Two electrons on a 4-sphere, between two solvable couplings

Two electrons on the surface of a 4-sphere in ℝ⁵ have H = −½(∇₁² + ∇₂²) + V, with V = 4/r along the chord r, for unit radius. For a radius of 4 bohr the energy is E/16 hartree. E is the lowest level of symmetry ¹S, whose states are functions of r alone.

Bounds are rounded outwards (lower ones down, upper ones up), and λ's fraction of the way between the solvable couplings is rounded down. Relative errors come from the printed numbers.

Write the state as f(r) times the free state with orbital momenta 0 and 0. On f, H = K + V, and means ⟨…⟩ have the weight r³(4 − r²) on [0, 2]. Here Krᵏ = ¼k(k + 6) rᵏ − k(k + 2) rᵏ⁻². With V = λ/r and ε = E, f = Σcₖrᵏ needs k(k + 2)cₖ = λcₖ₋₁ + [¼(k − 2)(k + 4) − ε]cₖ₋₂, with c₀ = 1.

To end at degree 1 the series needs ε = 7/4, and then c₁ = (1/3)λ and c₂ = −7/32 + (1/24)λ². The largest zero of c₂, λ² = 21/4, λ ≈ 2.29129, gives the nodeless ground state f ≈ 1 + 0.7638r.

To end at degree 2 the series needs ε = 4, and then c₁ = (1/3)λ, c₂ = −1/2 + (1/24)λ² and c₃ = −(1/12)λ + (1/360)λ³. The largest zero of c₃, λ² = 30, λ ≈ 5.47723, gives likewise f ≈ 1 + 1.826r + 0.7500r².

ε(λ) is concave, being a minimum of linear functions, and λ = 4 lies at least 0.53632 of the way from 2.29129 to 5.47723, so ε ≥ 7/4 + 0.53632 × 9/4 ≥ 2.956. The two exact states, used as trial states, give the tangents 7/4 + 1.70871 × 0.73389 ≤ 3.005 and 4 − 1.47723 × 0.68380 ≤ 2.990, whose slopes are their means of 1/r.

At λ = 4 itself, take ε = 2.72, the best from a scan, and stop at degree 2, working with exact coefficients and rounding only for display:
f ≈ 1 + (4/3)r + 0.32667r²
(K + V − 2.72)f ≈ 0.01333r + 0.4181r².
Both are positive, so Barta gives ε ≥ 2.72.

⟨Krᵏ⟩ = 0 and ⟨r⟩ = 48/35 give ⟨r²⟩ = 2, ⟨r³⟩ = 64/21 and ⟨r⁴⟩ = 24/5. So Barta's unrounded f has ⟨f²⟩ ≈ 12.686, mean 2.72 + 0.256818 and variance 0.00290. The series ends at degree 3 with one change of sign at λ ≈ 3.006, where the second level is therefore at least 27/4, and it rises with λ, so Temple subtracts 0.00290/(27/4 − 2.976818).

Against the estimate ε ≈ 2.97619933 from 14 powers:
method | ε | relative error
chord | ≥ 2.956 | 0.68%
series of degree 2 | ≥ 2.72 | 8.6%
Temple | ≥ 2.97604 | 0.0054%
better tangent | ≤ 2.990 | 0.46%
mean of Barta's f | ≤ 2.97682 | 0.021%
Hence 2.97604 ≤ E ≤ 2.97682.